N-representability conditions along a potential curve: starting from 6 electrons in 5 orbitals of the molecule CC1CNO1 with its C3–N bond stretched to 1.70 Å

We compare three geometries.
A. The molecule C₃H₇NO (SMILES CC1CNO1, with its heavy atoms numbered from the left), with its C3–N bond stretched from 1.47 to 1.70 Å. Bond lengths in Å: C3–H11 1.08.
B. The molecule C₃H₇NO, with its C3–N bond stretched from 1.47 to 2.10 Å. Bond lengths in Å: C3–H11 1.07.
C. The molecule C₃H₇NO, with its C3–N bond stretched from 1.47 to 2.30 Å. Bond lengths in Å: C3–H11 1.07.

We keep 6 electrons in 5 localized RHF/6-31G orbitals, and freeze the other 34. Filled in the mean field: 1 = σ(C3–N), 2 = σ(C3–H11), 3 = sp(N). Empty: 4 = σ*(C3–N), 5 = σ*(C3–H11).

H = Σ h_pq E_pq + ½ Σ (pq|rs)(E_pq E_rs − δ_qr E_ps), where E_pq = a_p†a_q + b_p†b_q, and a and b annihilate up and down electrons. Our bounds are for this finite model, defined by these rounded integrals, with h_pq = h_qp, (pq|rs) = (qp|rs) = (rs|pq) and all others zero. Repulsion integrals under 12 were replaced by their mean field. All energies are in millihartree. H leaves out the nuclear repulsion and the frozen electrons' energy, which change with the geometry, so only the gaps can be compared between geometries. Each integral is given at A/B/C.
h11 = −2967/−2538/−2408, h22 = −2596/−2490/−2437, h33 = −2740/−2684/−2653, h44 = −2359/−2223/−2146, h55 = −1686/−1560/−1502, h12 = −93/−61/−45, h13 = −182/−147/−139, h14 = 160/182/189, h15 = −43/−27/0, h23 = 23/8/4, h24 = −102/−77/−65, h25 = −211/−149/−128, h34 = 103/95/82, h45 = −42/−32/−4
(11|11) = 636/528/501, (11|22) = 370/329/309, (11|33) = 492/474/472, (11|44) = 583/482/444, (11|55) = 369/320/299, (22|22) = 696/701/703, (22|33) = 225/199/190, (22|44) = 419/414/414, (22|55) = 643/647/647, (33|33) = 785/789/787, (33|44) = 462/407/380, (33|55) = 227/197/187, (44|44) = 592/518/493, (44|55) = 419/405/402, (55|55) = 644/648/649
(12|12) = 15/14/13, (13|13) = 34/43/46, (14|14) = 172/167/163, (15|15) = 13/0/0, (24|24) = 27/30/31, (25|25) = 159/159/159, (34|34) = 33/34/31, (45|45) = 22/21/21
(11|12) = 21/18/15, (11|13) = 31/36/35, (11|14) = −60/−74/−84, (11|24) = 32/24/20, (11|25) = 76/54/46, (11|34) = −35/−28/−24, (11|45) = 14/13/0, (22|14) = 108/119/122, (22|15) = 21/13/0, (22|34) = −23/−20/−17, (22|35) = −12/0/0, (33|13) = 22/0/0, (33|14) = −163/−181/−183, (33|24) = 19/15/13, (33|25) = 30/20/18, (33|35) = 23/0/0, (44|12) = 15/0/0, (44|13) = 18/20/19, (44|14) = 0/12/25, (44|24) = 22/15/12, (44|25) = 98/91/90, (44|34) = −28/−22/−19, (55|14) = 107/115/117, (55|15) = 17/12/0, (55|25) = −12/−16/−18, (55|34) = −23/−19/−16
(12|24) = 19/20/20, (12|45) = 15/14/14, (13|14) = −14/0/0, (13|34) = −30/−37/−37, (14|25) = 40/41/41, (15|24) = 14/13/13, (15|45) = 15/13/12, (24|45) = 21/22/23

We want one set of conditions that bounds the energy E of the lowest singlet well at all three geometries. Which are needed where? The variational 2-RDM (two-electron reduced density matrix) lower bound, or bootstrap, is a semidefinite program. Its unknowns are the one- and two-body moments (expectation values), and it minimizes ⟨H⟩ under conditions that the true state meets. The moments that it finds, the minimizer, need not be those of any state. They can be taken real, and averaged over spin rotations. We start with the sum rules ⟨N⟩ = 6, ⟨E_pq N⟩ = 6⟨E_pq⟩ and ⟨S²⟩ = 0, and with ⟨O†O⟩ ≥ 0 for every O that removes two electrons (the P condition), adds two (Q) or moves one (G). At each step we try further conditions, going on to larger ones, up to a limit, if none gains much. We shortlist them by their results, and from that list keep the cheapest that lowers the largest gap at least three quarters as much as the best.

For orbital 1, say, α1 = a1†a1, β1 = b1†b1, α1′ = 1 − α1, n1 = E11, m1 = 2 − n1, S1 is its spin, and z1 and d1 project on zero and double occupation. Numbers are computed in floating point unless they are called proved. Proved bounds are rounded outwards. Unproved energies and gains can be off by 1 in their last digit, as we round them so that they add up. Working uses the printed numbers, an expectation value given without working uses the unrounded moments, and a 0 may be a small number rounded.

The upper bounds come from trial states. Their main configurations are given as the number of electrons in each orbital, with their weights rounded down.
At A, the lowest singlet eigenvector is at −10281.055, with 22200 96.9%, 02220 1.9%, 20202 0.75%, 11211 0.14%, 12120 0.07%, 22020 0.05%.
At B, the lowest singlet eigenvector is at −9573.007, with 22200 91.7%, 02220 6.0%, 20202 0.69%, 12210 0.48%, 12120 0.34%, 11211 0.20%.
At C, the lowest singlet eigenvector is at −9309.190, with 22200 87.4%, 02220 8.7%, 12210 1.4%, 20202 0.66%, 12120 0.57%, 22110 0.48%.

Step 1. P, Q and G leave gaps of 1.444, 2.463 and 2.629.

We look at A. We show a few of the moments, rounded, in units of 10⁻⁴. We mostly pick ones that differ a lot from the trial state's, or that a test below depends on.
moment | meaning | trial state | minimizer
m1m2 | holes in σ(C3–N) times holes in σ(C3–H11) | 23 | 61
m1n5 | holes in σ(C3–N) times electrons in σ*(C3–H11) | 23 | 59
m2n4 | holes in σ(C3–H11) times electrons in σ*(C3–N) | 31 | 70
m2n5 | holes in σ(C3–H11) times electrons in σ*(C3–H11) | 324 | 356
n4n5 | electrons in σ*(C3–N) times electrons in σ*(C3–H11) | 22 | 66
E41² | a pair from σ(C3–N) to σ*(C3–N) | −2760 | −2804
E52² | a pair from σ(C3–H11) to σ*(C3–H11) | −1750 | −1819
Against the trial state, the minimizer changes the terms of H that move no electrons by +1.59. Among the others, it saves most on moving a pair from σ(C3–H11) to σ*(C3–H11) (−1.10), then a pair from σ(C3–N) to σ*(C3–N) (−0.76), then two electrons from σ(C3–N) and σ(C3–H11) to σ*(C3–N) and σ*(C3–H11) (−0.71).
With K = n4 + n5 electrons excited, ⟨K(K − 1)⟩/⟨K⟩ would be 1 for double excitations alone. It is 1.02 in the trial state and 1.18 in the minimizer, whose excitations come in larger bunches.

To find the numbered tests, we scan thousands of simple inequalities at the minimizer, and pick a few that it breaks, favouring short ones with a large estimated gain.

Erdahl's T2 condition is ⟨O†O + OO†⟩ ≥ 0 for any sum O of products of a creator followed by two annihilators. The three-body terms cancel.
(1) This tests the amplitude for moving two electrons from σ(C3–H11) and σ*(C3–N) to σ(C3–N) and σ*(C3–H11) with the T2 operators u = E12a5, v = E45a5 and w = E21a5, writing (u,v) for ⟨u†v + vu†⟩.
(u,u) = ⟨m2 − ½ m1m2 + ½ m1n5 − ½ m2n5 − 2 S1·S2⟩ = 183 − ½(61) + ½(59) − ½(356) − 2(−5) = 14
(v,v) = ⟨½ n4 + d5 − ½ n4n5⟩ = ½(451) + 87 − ½(66) = 279.5
(w,w) = ⟨m1 − ½ m1m2 − ½ m1n5 + ½ m2n5 − 2 S1·S2⟩ = 426 − ½(61) − ½(59) + ½(356) − 2(−5) = 554
(u,v) = ⟨½ E12E54⟩ = ½(−206) = −103
(u,w) = ⟨E21²⟩ = 64
(v,w) = ⟨½ E21E54⟩ = ½(−6) = −3
For O = 6u + 2v − w, (O,O) = 36(14) + 4(279.5) + 554 + 24(−103) − 12(64) − 4(−3) = −1052, which is impossible. The trial state gives 437. Mixing in 1052/1489 ≈ 71% of the trial state would repair it, so alone it can close at most that much of the gap.

We look at B.
moment | meaning | trial state | minimizer
z2 | σ(C3–H11) empty | 79 | 98
m1n5 | holes in σ(C3–N) times electrons in σ*(C3–H11) | 46 | 133
n4n5 | electrons in σ*(C3–N) times electrons in σ*(C3–H11) | 47 | 139
E52² | a pair from σ(C3–H11) to σ*(C3–H11) | −1733 | −1873
E12E54 | electrons from σ(C3–H11) to σ(C3–N) and from σ*(C3–N) to σ*(C3–H11) | −290 | −399
Against the trial state, the minimizer changes the terms of H that move no electrons by +2.84. Among the others, it saves most on moving a pair from σ(C3–H11) to σ*(C3–H11) (−2.24), then two electrons from σ(C3–N) and σ(C3–H11) to σ*(C3–N) and σ*(C3–H11) (−0.99), then a pair from σ(C3–N) to σ*(C3–N) (−0.91).

(2) This tests the amplitude for moving two electrons from σ(C3–H11) and σ*(C3–N) to σ(C3–N) and σ*(C3–H11) with the T2 operators u = b2†a2a5, v = b2†a1a4 and w = b1†a2a4.
(u,u) = ⟨α2β2′α5 + α2′β2α5′⟩ = ⟨½ m2 − z2 + ⅔ S2·S5⟩ = ½(207) − 98 + ⅔(−5) ≈ 2.2
(v,v) = ⟨α1β2′α4 + α1′β2α4′⟩ = ⟨½ m1 − ¼ m1m2 − ¼ m1n4 + ¼ m2n4 + ⅓ S1·S2 + ⅓ S1·S4 + ⅓ S2·S4⟩ = ½(1351) − ¼(138) − ¼(2651) + ¼(153) + ⅓(−7) + ⅓(−39) + ⅓(3) ≈ 2.2
(w,w) = ⟨β1′α2α4 + β1α2′α4′⟩ = ⟨½ m2 − ¼ m1m2 + ¼ m1n4 − ¼ m2n4 + ⅓ S1·S2 + ⅓ S1·S4 + ⅓ S2·S4⟩ = ½(207) − ¼(138) + ¼(2651) − ¼(153) + ⅓(−7) + ⅓(−39) + ⅓(3) ≈ 679
(u,v) = ⟨a2†a5†a4a1⟩ = ⟨⅙ E21E54 − ⅙ E51E24⟩ = ⅙(−2) − ⅙(−5) = 0.5
(u,w) = ⟨−a5†b1†b2a4⟩ = ⟨−⅓ E12E54 − ⅙ E52E14⟩ = −⅓(−399) − ⅙(228) = 95
(v,w) = ⟨−a2†b2†b1a1⟩ = ⟨−½ E21²⟩ = −½(103) = −51.5
For O = 6u − 3v − w, (O,O) = 36(2.2) + 9(2.2) + 679 − 36(0.5) − 12(95) + 6(−51.5) = −689, which is impossible. The trial state gives 191. So alone it can close at most 689/880 ≈ 78% of the gap.

We look at C.
moment | meaning | trial state | minimizer
z2 | σ(C3–H11) empty | 79 | 102
m1n5 | holes in σ(C3–N) times electrons in σ*(C3–H11) | 64 | 151
n4n5 | electrons in σ*(C3–N) times electrons in σ*(C3–H11) | 67 | 159
E52² | a pair from σ(C3–H11) to σ*(C3–H11) | −1735 | −1904
E12E54 | electrons from σ(C3–H11) to σ(C3–N) and from σ*(C3–N) to σ*(C3–H11) | −374 | −479
Against the trial state, the minimizer changes the terms of H that move no electrons by +3.06. Among the others, it saves most on moving a pair from σ(C3–H11) to σ*(C3–H11) (−2.68), then a pair from σ(C3–H11) to σ*(C3–N) (−0.89), then a pair from σ(C3–N) to σ*(C3–N) (−0.88).

(3) This tests the amplitude for moving two electrons from σ(C3–H11) and σ*(C3–N) to σ(C3–N) and σ*(C3–H11) with the T2 operators u = b2†a2a5, v = b1†a2a4 and w = b2†a1a5.
(u,u) = ⟨α2β2′α5 + α2′β2α5′⟩ = ⟨½ m2 − z2 + ⅔ S2·S5⟩ = 4
(v,v) = ⟨β1′α2α4 + β1α2′α4′⟩ = ⟨½ m2 − ¼ m1m2 + ¼ m1n4 − ¼ m2n4 + ⅓ S1·S2 + ⅓ S1·S4 + ⅓ S2·S4⟩ = 964
(w,w) = ⟨α1β2′α5 + α1′β2α5′⟩ = ⟨½ m1 − ¼ m1m2 − ¼ m1n5 + ¼ m2n5 + ⅓ S1·S2 + ⅓ S1·S5 + ⅓ S2·S5⟩ = 1038
(u,v) = ⟨−a5†b1†b2a4⟩ = ⟨−⅓ E12E54 − ⅙ E52E14⟩ = 118
(u,w) = ⟨−a2†a1 + a2†a1β2′ + a2†a1α5⟩ = ⟨−½ E21 + ½ m2E21 + ⅙ E21n5 − ⅙ E51E25⟩ = −58
(v,w) = 0
For O = 16u − 2v + w, (O,O) = 256(4) + 4(964) + 1038 − 64(118) + 32(−58) − 4(0) = −3490, which is impossible. The trial state gives 1115. So alone it can close at most 3490/4605 ≈ 76% of the gap.

(4) This tests the amplitude for moving two electrons from σ(C3–H11) and σ*(C3–N) to σ(C3–N) and σ*(C3–H11) with the T2 operators u = E45a2, v = E12a2 and w = E15a5.
(u,u) = ⟨n5 + ½ m2n4 − ½ m2n5 − ½ n4n5 − 2 S4·S5⟩ = 23
(v,v) = ⟨½ m1 + z2 − ½ m1m2⟩ = 1039
(w,w) = ⟨1 − ½ m1 − n5 + d5 + ½ m1n5⟩ = 8949
(u,v) = ⟨½ E12E54⟩ = −240
(u,w) = ⟨−½ E41E52 − ½ E51E42⟩ = 582
(v,w) = ⟨½ E52²⟩ = −952
For O = 18u + 3v − w, (O,O) = 324(23) + 9(1039) + 8949 + 108(−240) − 36(582) − 6(−952) = −15408, which is impossible. The trial state gives 8232.

T1 is like T2, but for products of three annihilators. Braces limit O to some orbitals. Three sets in braces give the orbitals for each of O's three factors. Doublet or quartet limits O to that spin. We can ask that a few orbitals have a positive reduced density matrix, with only the electron numbers and spins that the other orbitals can complete. Its higher moments are new unknowns, shared with any other condition on those orbitals.
A condition's cost is its number of Lagrange multipliers: one for an equation or inequality, and r(r + 1)/2 for each spin block with r rows, which makes 1000 for P, Q and G. Its gain is the rise in the bound when we add it and solve again.
To search for good orbitals for a type of condition, we estimate the gains of many choices at one geometry, solve with up to three of the most promising, and list the best at that geometry. Other candidates may just take the orbitals of a numbered test. In all we solve with 20 conditions, and list 11.
condition | cost | gain at A | gain at B | gain at C | largest gap
(1) alone | 1 | 0.458 | 0.167 | 0.000 | 2.629
(2) alone | 1 | 0.642 | 0.771 | 0.633 | 1.996
(3) alone | 1 | 0.341 | 0.779 | 0.728 | 1.901
T1 on {1,2} | 3 | 0.000 | 0.000 | 0.000 | 2.629
(2) with any coefficients | 6 | 0.722 | 0.792 | 0.681 | 1.948
doublet T2 on {1,2,5}†{2}{4} | 21 | 0.040 | 0.027 | 0.026 | 2.603
T2 on {1,4}†{2,5}{2,5} | 39 | 0.445 | 0.823 | 0.930 | 1.699
quartet T2 on {2,4,5} | 45 | 0.260 | 0.937 | 1.007 | 1.622
quartet T1 | 55 | 0.000 | 0.000 | 0.000 | 2.629
doublet T2 on {1,4,5}†{2,5}{2,5} | 78 | 0.472 | 0.884 | 1.014 | 1.615
density matrix of {2,4,5} | 91 | 0.825 | 1.643 | 1.813 | 0.820
We keep the density matrix of {2,4,5}, and the gaps become 0.619, 0.820 and 0.816.

Step 2. The largest gap is at B.
moment | meaning | trial state | minimizer
d5 | σ*(C3–H11) doubly occupied | 76 | 83
m1m2 | holes in σ(C3–N) times holes in σ(C3–H11) | 52 | 94
m1n5 | holes in σ(C3–N) times electrons in σ*(C3–H11) | 46 | 90
n4n5 | electrons in σ*(C3–N) times electrons in σ*(C3–H11) | 47 | 93
E51E42 | electrons from σ(C3–N) to σ*(C3–H11) and from σ(C3–H11) to σ*(C3–N) | −253 | −348

(5) This tests the amplitude for moving two electrons from σ(C3–H11) and σ*(C3–N) to σ(C3–N) and σ*(C3–H11) with the T2 operators u = E12a5, v = E45a5 and w = n4a5.
(u,u) = ⟨m2 − ½ m1m2 + ½ m1n5 − ½ m2n5 − 2 S1·S2⟩ = 197 − ½(94) + ½(90) − ½(352) − 2(−13) = 45
(v,v) = ⟨½ n4 + d5 − ½ n4n5⟩ = ½(1425) + 83 − ½(93) = 749
(w,w) = ⟨n4 + 2 d4⟩ = 1425 + 2(670) = 2765
(u,v) = ⟨½ E12E54⟩ = ½(−352) = −176
(u,w) = ⟨E21n4⟩ = 186
(v,w) = ⟨½ E54n5 + ½ n4E54⟩ = ½(−3) + ½(9) = 3
For O = 13u + 3v − w, (O,O) = 169(45) + 9(749) + 2765 + 78(−176) − 26(186) − 6(3) = −1471, which is impossible. The trial state gives 3154. So alone it can close at most 1471/4625 ≈ 32% of the gap.

(6) This tests the amplitude for moving two electrons from σ(C3–H11) and σ*(C3–N) to σ(C3–N) and σ*(C3–H11) with the T2 operators u = b5†a2a5, v = b4†a2a5 and w = b4†a1a5.
(u,u) = ⟨α2α5β5′ + α2′α5′β5⟩ = ⟨½ n5 − d5 + ⅔ S2·S5⟩ = ½(187) − 83 + ⅔(−7) ≈ 5.8
(v,v) = ⟨α2β4′α5 + α2′β4α5′⟩ = ⟨½ n5 + ¼ m2n4 − ¼ m2n5 − ¼ n4n5 + ⅓ S2·S4 + ⅓ S2·S5 + ⅓ S4·S5⟩ = ½(187) + ¼(115) − ¼(352) − ¼(93) + ⅓(2) + ⅓(−7) + ⅓(−10) = 6
(w,w) = ⟨α1β4′α5 + α1′β4α5′⟩ = ⟨½ n5 + ¼ m1n4 − ¼ m1n5 − ¼ n4n5 + ⅓ S1·S4 + ⅓ S1·S5 + ⅓ S4·S5⟩ = ½(187) + ¼(2616) − ¼(90) − ¼(93) + ⅓(−38) + ⅓(3) + ⅓(−10) ≈ 687
(u,v) = ⟨b5†b4α2′ − b5†b4α5⟩ = ⟨−½ E54n5 + ⅓ E54m2 − ⅙ E52E24⟩ = −½(−3) + ⅓(−17) − ⅙(−10) = −2.5
(u,w) = ⟨−a1†b5†b4a2⟩ = ⟨−⅓ E12E54 − ⅙ E52E14⟩ = −⅓(−352) − ⅙(235) ≈ 78
(v,w) = ⟨−a2†a1β4 + a2†a1α5⟩ = ⟨−⅓ E21n4 + ⅙ E21n5 − ⅙ E41E24 − ⅙ E51E25⟩ = −⅓(186) + ⅙(4) − ⅙(−103) − ⅙(−2) ≈ −44
For O = 8u − 2v − w, (O,O) = 64(5.8) + 4(6) + 687 − 32(−2.5) − 16(78) + 4(−44) ≈ −262, which is impossible. The trial state gives 107.

We solve with 19 conditions, and list 9.
condition | cost | gain at A | gain at B | gain at C | largest gap
(5) alone | 1 | 0.049 | 0.022 | 0.000 | 0.816
(5) with any coefficients | 6 | 0.094 | 0.023 | 0.000 | 0.816
quartet T1 on {1,2,3,4} | 10 | 0.000 | 0.000 | 0.000 | 0.820
density matrix of {1,2} | 15 | 0.000 | 0.000 | 0.000 | 0.820
T1 on {5}{1,2}{4,5} | 24 | 0.301 | 0.199 | 0.082 | 0.734
T1 on {1,2,3} | 37 | 0.000 | 0.000 | 0.000 | 0.820
quartet T2 on {1,2,4} | 45 | 0.032 | 0.010 | 0.002 | 0.814
T2 on {4,5}†{5}{1,2} | 46 | 0.246 | 0.191 | 0.112 | 0.704
density matrix of {1,4,5} | 91 | 0.123 | 0.072 | 0.056 | 0.760
We keep T2 on {4,5}†{5}{1,2}, and the gaps become 0.373, 0.629 and 0.704.

Step 3. The largest gap is at C.
moment | meaning | trial state | minimizer
m1m2 | holes in σ(C3–N) times holes in σ(C3–H11) | 72 | 100
m2n4 | holes in σ(C3–H11) times electrons in σ*(C3–N) | 94 | 127
n4n5 | electrons in σ*(C3–N) times electrons in σ*(C3–H11) | 67 | 100
E41E52 | electrons from σ(C3–N) to σ*(C3–N) and from σ(C3–H11) to σ*(C3–H11) | −594 | −687
E51E24 | electrons from σ(C3–N) to σ*(C3–H11) and from σ*(C3–N) to σ(C3–H11) | 5 | −17

(7) This tests the amplitude for moving two electrons from σ(C3–N) and σ*(C3–N) to σ(C3–H11) and σ*(C3–H11) with the T2 operators u = b5†a4a5, v = b1†a2a5 and w = b5†a1a5.
(u,u) = ⟨α4α5β5′ + α4′α5′β5⟩ = ⟨½ n5 − d5 + ⅔ S4·S5⟩ = ½(191) − 79 + ⅔(−19) ≈ 3.8
(v,v) = ⟨β1′α2α5 + β1α2′α5′⟩ = ⟨½ m2 − ¼ m1m2 + ¼ m1n5 − ¼ m2n5 + ⅓ S1·S2 + ⅓ S1·S5 + ⅓ S2·S5⟩ = ½(205) − ¼(100) + ¼(95) − ¼(348) + ⅓(−22) + ⅓(4) + ⅓(−9) = 5.25
(w,w) = ⟨α1α5β5′ + α1′α5′β5⟩ = ⟨½ n5 − d5 + ⅔ S1·S5⟩ = ½(191) − 79 + ⅔(4) ≈ 19.2
(u,v) = ⟨−a2†b5†b1a4⟩ = ⟨−⅙ E21E54 − ⅓ E51E24⟩ = −⅙(−5) − ⅓(−17) = 6.5
(u,w) = ⟨a4†a1α5 − a4†a1β5⟩ = ⟨−⅙ E41n5 − ⅓ E51E45⟩ = −⅙(12) − ⅓(14) ≈ −6.7
(v,w) = ⟨−a2†b5†b1a1⟩ = ⟨−½ E21E51⟩ = −½(−7) = 3.5
For O = 3u − 2v + w, (O,O) = 9(3.8) + 4(5.25) + 19.2 − 12(6.5) + 6(−6.7) − 4(3.5) ≈ −58, which is impossible. The trial state gives 11.6. So alone it can close at most 58/69.6 ≈ 83% of the gap.

T2′ extends T2 by letting each of its two squares add its own single annihilators, on any of the same orbitals, to O.
We solve with 20 conditions, and list 10.
condition | cost | gain at A | gain at B | gain at C | largest gap
(7) alone | 1 | 0.000 | 0.005 | 0.013 | 0.691
(7) with any coefficients | 6 | 0.004 | 0.005 | 0.013 | 0.691
T1 on {1,4,5} | 37 | 0.000 | 0.003 | 0.000 | 0.704
quartet T2 on {1,2,5} | 45 | 0.012 | 0.004 | 0.001 | 0.703
quartet T1 | 55 | 0.000 | 0.000 | 0.000 | 0.704
T1 on {5}{1,2,4}{2,4,5} | 72 | 0.101 | 0.153 | 0.113 | 0.591
density matrix of {1,2,5} | 91 | 0.068 | 0.072 | 0.060 | 0.644
T1 on {2,5}{4,5}{1,2,4} | 130 | 0.151 | 0.308 | 0.384 | 0.321
T1 on {1,2,4,5} | 220 | 0.179 | 0.366 | 0.429 | 0.275
T2′ on {1,2,4}†{5}{2,4} | 231 | 0.000 | 0.018 | 0.042 | 0.662
We keep T1 on {2,5}{4,5}{1,2,4}, and the gaps become 0.222, 0.321 and 0.320.

Step 4. The largest gap is at B.
moment | meaning | trial state | minimizer
m2m3 | holes in σ(C3–H11) times holes in sp(N) | 2 | 14
m3n5 | holes in sp(N) times electrons in σ*(C3–H11) | 2 | 16
n4n5 | electrons in σ*(C3–N) times electrons in σ*(C3–H11) | 47 | 58
E41² | a pair from σ(C3–N) to σ*(C3–N) | −4747 | −4756
E41E52 | electrons from σ(C3–N) to σ*(C3–N) and from σ(C3–H11) to σ*(C3–H11) | −602 | −663

We solve with 12 conditions, and list 7.
condition | cost | gain at A | gain at B | gain at C | largest gap
T1 on {1,2,3} | 37 | 0.000 | 0.000 | 0.000 | 0.321
quartet T1 | 55 | 0.000 | 0.000 | 0.000 | 0.321
T1 on {2}{1,4}{1,2,3,4} | 61 | 0.000 | 0.002 | 0.013 | 0.319
quartet T2 on {1,4}†{1,3,4,5}{2,3,4,5} | 210 | 0.064 | 0.081 | 0.090 | 0.240
T1 on {1,2,4,5} | 220 | 0.028 | 0.058 | 0.045 | 0.275
doublet T2 on {1,4,5}†{1}{1,3,4,5} | 231 | 0.010 | 0.006 | 0.007 | 0.315
density matrices of {1,2,4}, {1,2,5} and {1,4,5} | 273 | 0.069 | 0.114 | 0.175 | 0.207
We keep the density matrices of {1,2,4}, {1,2,5} and {1,4,5}, and the gaps become 0.153, 0.207 and 0.145.

The non-parallelity error, the largest gap less the smallest, has gone from 1.185 to 0.062. For comparison, P, Q and G would leave 0.123, 0.142 and 0.123 with all of T1 at a cost of 875, or 0.004, 0.005 and 0.004 with all of T2′ at a cost of 10455.

For the conditions that we kept, the Lagrange multipliers write H as a constant plus terms with nonnegative expectation values (a sum-of-squares certificate, too long to print). Rounding them and the trial states, checking in exact arithmetic and rounding the result outwards proves −10281.208 ≤ E(A) ≤ −10281.054, −9573.214 ≤ E(B) ≤ −9573.006 and −9309.335 ≤ E(C) ≤ −9309.189.
Evaluating the certificate in the trial state shows where the remaining gap at B is, rounded so as to add up: 0.006 in P, 0.026 in Q, 0.117 in G, 0.002 in the density matrix of {2,4,5}, 0.043 in T1 on {2,5}{4,5}{1,2,4} and 0.013 in the density matrices of {1,2,4}, {1,2,5} and {1,4,5}. The other condition has under 0.001.